Moment hierarchy for the transverse-field Ising model on a modulated kagome lattice, J = (1, −0.2, 0.6, 0.5), h = 0.8

Spins 1/2 with Pauli matrices X, Y, Z sit on an infinite kagome lattice with a periodic pattern of couplings. Its 2D cell has nine sites (A1 to A6, B1 to B3), and B3(1,−1) is B3 shifted by (1,−1) cells. Each cell's 18 bonds form four symmetry classes:
class 1, J₁ = 1: A1–A4, A2–A3, A5–A6 (making dimers)
class 2, J₂ = −0.2: A1–B3, A2–B2, A3–B2, A4–B3, A5–B1, A6–B1 (making three-site paths)
class 3, J₃ = 0.6: A1–B1, A2–B1, A3–B3(1,−1), A4–B2(0,1), A5–B2(−1,1), A6–B3(0,−1) (making three-site paths)
class 4, J₄ = 0.5: A1–A2, A3–A6(1,0), A4–A5(1,0) (making dimers)
H = Σ J ZᵢZⱼ − h Σ Xᵢ counts each bond once, with h = 0.8. Bound the ground-state energy per site, e.

Bounds and proved ranges are rounded outwards (lower ends down, upper ends up). Gaps and percentages come from the printed numbers.

Let z₁, z₂, z₃, z₄ be the means of ⟨ZZ⟩ over each class and x(A), x(B) those of ⟨X⟩ over each letter's sites. Then e = (1/3)z₁ − (2/15)z₂ + 0.4 z₃ + (1/6)z₄ − (8/15)x(A) − (4/15)x(B). Squares give a first bound. Products are symmetrized, so that anticommuting strings cancel, and a string outside H is bounded by ±1.
Call A1 site 0 and A4, B3, B1, A2 sites 1 to 4, with T₁ = Z₀Z₁, T₂ = Z₀Z₂, T₃ = Z₀Z₃, T₄ = Z₀Z₄ and T₅ = X₀. For V = −1.29 − 0.64 T₁ + 0.16 T₂ − 0.1 T₃ − 0.16 T₄ + T₅,
  0 ≤ V² = 1.6641 + 1.6512 T₁ − 0.4128 T₂ + 0.258 T₃ + 0.4128 T₄ − 2.58 T₅ + 0.4096 T₁² − 0.2048 T₁T₂ + 0.128 T₁T₃ + 0.2048 T₁T₄ − 1.28 T₁T₅ + 0.0256 T₂² − 0.032 T₂T₃ − 0.0512 T₂T₄ + 0.32 T₂T₅ + 0.01 T₃² + 0.032 T₃T₄ − 0.2 T₃T₅ + 0.0256 T₄² − 0.32 T₄T₅ + T₅².
On average T₁ = z₁, T₂ = z₂, T₃ = z₃, T₄ = z₄, T₅ = x(A), T₁² = 1, T₁T₂ = z₂, T₁T₃ ≤ 1, T₁T₄ ≤ 1, T₁T₅ = 0, T₂² = 1, T₂T₃ ≥ −1, T₂T₄ ≥ −1, T₂T₅ = 0, T₃² = 1, T₃T₄ = z₃, T₃T₅ = 0, T₄² = 1, T₄T₅ = 0 and T₅² = 1, so 1.6512 z₁ − 0.6176 z₂ + 0.29 z₃ + 0.4128 z₄ − 2.58 x(A) ≥ −3.5509.
Call B1 site 0 and A5, A6, A1, A2 sites 1 to 4, with T₁ = Z₀Z₁+Z₀Z₂, T₂ = Z₀Z₃+Z₀Z₄ and T₃ = X₀. For V = −1.15 − 0.57 T₂ + T₃,
  0 ≤ V² = 1.3225 + 1.311 T₂ − 2.3 T₃ + 0.3249 T₂² − 1.14 T₂T₃ + T₃².
On average T₂ = 2z₃, T₃ = x(B), T₂² = 2 + 2z₄, T₂T₃ = 0 and T₃² = 1, so 2.622 z₃ + 0.6498 z₄ − 2.3 x(B) ≥ −2.9723.
Multiplying by 0.2019 and 8/69 and adding gives e ≥ −1.06155 + R, with the remainder R = −0.00005 z₁ − 0.00864 z₂ + 0.03745 z₃ + 0.00799 z₄ − 0.01244 x(A) (rounded away from zero). Since z₁ ≤ 1, z₂ ≤ 1, z₃ ≥ −1, z₄ ≥ −1 and x(A) ≤ 1, R ≥ −0.06657. So e ≥ −1.1282.

Any state bounds e from above. These repeat a unit along the given cell vectors, perhaps with commuting or disjoint gates on top, so that interval arithmetic can evaluate them on the infinite lattice.
optimized unit | repeated by | e ≤
nine unentangled spins | (1,0) (0,1) | −0.9088
nine spins with 18 commuting gates exp(−iθSᶻSᶻ), one a bond, in local axes | (1,0) (0,1) | −0.9564
one 9-site cluster | (1,0) (0,1) | −0.9768
one 9-site cluster joined by three 3-site gates | (1,0) (0,1) | −0.9792

The matrix ⟨P†Q⟩ over any list of operators is positive semidefinite in every state. A ground state averaged over symmetries keeps its energy, so entries can be equated under translations and 6 point operations, and many vanish or coincide by spin symmetries and time reversal. Optimizing over the remaining entries, or moments, is a semidefinite program, whose dual certificate is verified in interval arithmetic. Lists are centred on A1 and B1, with 1 included, and reach is the sum of an operator's sites' distances from the centre, in bonds. For example, with A1, A4, B3, B1 as sites 0 to 3, the matrix's real part includes
P \ Q | Z₀ | Z₁ | Z₂ | Z₃ | iY₀
Z₀ | 1 | z₁ | z₂ | z₃ | x(A)
Z₁ | z₁ | 1 | z₂ | ⟨Z₁Z₃⟩ | 0
Z₂ | z₂ | z₂ | 1 | ⟨Z₂Z₃⟩ | 0
Z₃ | z₃ | ⟨Z₁Z₃⟩ | ⟨Z₂Z₃⟩ | 1 | 0
iY₀ | x(A) | 0 | 0 | 0 | 1

rung | operators added (how many at each centre) | moments | e ≥ | relative gap to −0.9792 | seconds
1 | X, Y, Z to reach 1 (15+15); H's own bond strings to reach 1 (4+4) | 48 | −1.0075 | 2.9% | <0.1
2 | X, Y, Z to reach 3 (81+81); H's own bond strings to reach 4 (18+18) | 474 | −0.9968 | 1.8% | 0.2
3 | other Pauli strings on bonds to reach 2 (48+48) | 1296 | −0.9813 | 0.21% | 1
4 | X, Y, Z to reach 4 (135+135); H's own bond strings to reach 7 (64+64); other Pauli strings on bonds to reach 4 (144+144) | 4479 | −0.9804 | 0.12% | 27

Starting from rung 3's −0.9813, each group of operators is either dropped or extended by one shell, and the extensions' gains were used to choose rung 4:
operators | e ≥ if dropped | next reach (how many) | moments | e ≥ if extended
X, Y, Z | −0.9871 | 4 (135+135) | 1907 | −0.9812
H's own bond strings | −0.9826 | 5 (34+34) | 1574 | −0.9813
other Pauli strings on bonds | −0.9968 | 3 (112+112) | 2474 | −0.9805
Dropping other Pauli strings on bonds costs most, 0.0155 or 738% of that rung's gap. Of the extensions that were run, that of other Pauli strings on bonds gains most, 0.0008 or 38% of that rung's gap.

Rung 4 raises the −1.1282 worked out above to −0.9804, with a separate certificate that isn't printed. So −0.9804 ≤ e ≤ −0.9792. Diagonalizing 9 sites with periods (1,0) (0,1) gives an uncertified −0.9784, which the upper bound rules out for the infinite lattice. Minimizing and maximizing a mean under rung 3 and e ≤ −0.9792 bounds it too.
symmetry-averaged mean | rung 4, uncertified | best trial state | proved range
z₁ | −0.571 | −0.568 | −0.643 to −0.501
z₂ | 0.044 | 0.037 | 0.009 to 0.083
z₃ | −0.231 | −0.233 | not run
z₄ | −0.241 | −0.224 | not run
x(A) | 0.765 | 0.769 | not run
x(B) | 0.914 | 0.915 | 0.872 to 0.949
ZZ on A1–A3 (2 steps) | 0.197 | not run | 0.078 to 0.343
ZZ on A1–A5 (2 steps) | −0.013 | not run | −0.142 to 0.157
ZZ on A1–A6(1,0) (3 steps) | −0.174 | not run | −0.329 to −0.025
ZZ on A1–B2(−1,1) (3 steps) | 0.002 | not run | not run
ZZ on A1–A1(1,0) (4 steps) | −0.003 | not run | not run

At other values of h, rung 3 and a state with commuting gates, its repeating unit and angles chosen afresh for each row, give these bounds, beside some of the rung's uncertified means:
h | e ≥ | e ≤ | relative gap | x(A) | x(B) | ZZ on A1–A3
0.2 | −0.5900 | −0.5826 | 1.3% | 0.29 | 0.49 | −0.22
0.4 | −0.6928 | −0.6761 | 2.5% | 0.48 | 0.86 | 0.45
0.6 | −0.8267 | −0.7990 | 3.5% | 0.65 | 0.89 | 0.32
1 | −1.1499 | −1.1338 | 1.4% | 0.84 | 0.94 | 0.14
1.2 | −1.3275 | −1.3167 | 0.82% | 0.88 | 0.95 | 0.10
1.6 | −1.6980 | −1.6926 | 0.32% | 0.93 | 0.97 | 0.06